Random springs in a harmonic body-centred cubic lattice: the zero-point energy

Atoms of mass 1 on the infinite body-centred cubic lattice have one displacement x each. A site has 8 neighbours. A bond costs ½K(x_i − x_j)², with K = 1, and each site has a tether 2x². Independently, with probability 2/3, each bond has its stiffness multiplied by 1/9.
Bound the quantum ground-state energy per atom, e, with ħ = 1.

Bounds and ranges, including those in percent, are rounded outwards (lower ends down, upper ends up). Gaps and other percentages come from the printed bounds.

Let ξ = 1 or 1/9 be the factor on a bond's stiffness, so that ξ_k = ⟨ξᵏ⟩ = 11/27, 83/243, 731/2187, 6563/19683. With D the force-constant matrix in mass-weighted coordinates, e = ½ tr √D per atom. This is 1.719198 to 1.719199 if every ξ = 1, and 1.104968 to 1.104969 if every ξ = 1/9. It is jointly concave in the ξ's and, as a trace norm, jointly convex in their square roots. By Jensen's inequality, the uniform crystal with ξ = 11/27 gives e ≤ 1.3428, and that with ξ = 25/81 = ⟨√ξ⟩² gives e ≥ 1.2687. Raising one ξ lowers D^(−1/2), and with it the slope of e in any other, so e is also concave in the probability. Two pure domains thus give e ≥ 1/3 × 1.719198 + 2/3 × 1.104968 ≥ 1.3097.

At most μ₀ = 1 mode per atom can have ω > 0. The moments μ_k = tr Dᵏ per atom are sums over closed walks on the springs. Staying on one has the weight K(1/m_i + 1/m_j), and stepping to another at the same atom ±K/m (a tether is a spring with one end fixed). Using one bond j times brings a factor ξ_j:
μ₁ = 4 + 8ξ₁ = 196/27
μ₂ = 16 + 64ξ₁ + 16ξ₂ + 56ξ₁² = 41432/729
μ₃ = 64 + 384ξ₁ + 192ξ₂ + 672ξ₁² + 32ξ₃ + 336ξ₁ξ₂ + 336ξ₁³ = 3134432/6561
μ₄ = 256 + 2048ξ₁ + 1536ξ₂ + 5376ξ₁² + 512ξ₃ + 5376ξ₁ξ₂ + 5376ξ₁³ + 64ξ₄ + 896ξ₁ξ₃ + 504ξ₂² + 4144ξ₁²ξ₂ + 1776ξ₁⁴ ≈ 4276.112

Now 2e sums ω over the modes, and μ_k sums ω²ᵏ. By Hölder's inequality, e ≤ ½√(μ₀μ₁) ≤ 1.3472 and e ≥ ½√(μ₁³/μ₂) ≥ 1.2971. Polynomials that are nonnegative for ω ≥ 0 and have no odd power beyond ω, summed over the modes, do better:
(ω − 3)⁴(ω² + 12ω + 45) = ω⁶ − 45ω⁴ + 1215ω² − 3888ω + 3645 ≥ 0, so 7776e ≤ 3645μ₀ + 1215μ₁ − 45μ₂ + μ₃, or e ≤ 1.3356.
ω(ω − 3)⁴(ω³ + 12ω² + 52.2ω + 86.4) = ω⁸ − 37.8ω⁶ + 567ω⁴ − 5103ω² + 6998.4ω ≥ 0, so 13996.8e ≥ 5103μ₁ − 567μ₂ + 37.8μ₃ − μ₄, or e ≥ 1.3289.

Such polynomials with n double roots need the moments up to μ_2n, and the best roots are Gauss nodes. The moments are exact, from an expansion in the fluctuations of ξ with the listed number of terms.
n | μ_2n/μ_(2n−1) | terms | e ≥ | e ≤ | gap/upper bound | seconds from n − 1 to n
2 | 8.95 | 471 | 1.33232 | 1.33468 | 0.18% | 0.006
3 | 9.86 | 8127 | 1.334242 | 1.334388 | 0.011% | 0.04
4 | 10.5 | 136135 | 1.334364 | 1.334376 | 0.00090% | 0.8
5 | 11.0 | 2242047 | 1.334373 | 1.334375 | 0.00015% | 18
In all, 1.334373 ≤ e ≤ 1.334375.

The random mixture lies 1.882% to 1.884% above two pure domains. At other probabilities, with n = 4:
probability | μ₁ | μ₂ | e ≥ | e ≤ | excess over domains
0.1 | 508/45 | 30424/225 | 1.666386 | 1.666429 | 0.519% to 0.523%
0.25 | 92/9 | 3016/27 | 1.584306 | 1.584340 | 1.192% to 1.195%
0.5 | 76/9 | 6232/81 | 1.438628 | 1.438648 | 1.879% to 1.882%
0.75 | 20/3 | 1288/27 | 1.279792 | 1.279800 | 1.689% to 1.691%
0.9 | 5.6 | 7384/225 | 1.177016 | 1.177019 | 0.910% to 0.912%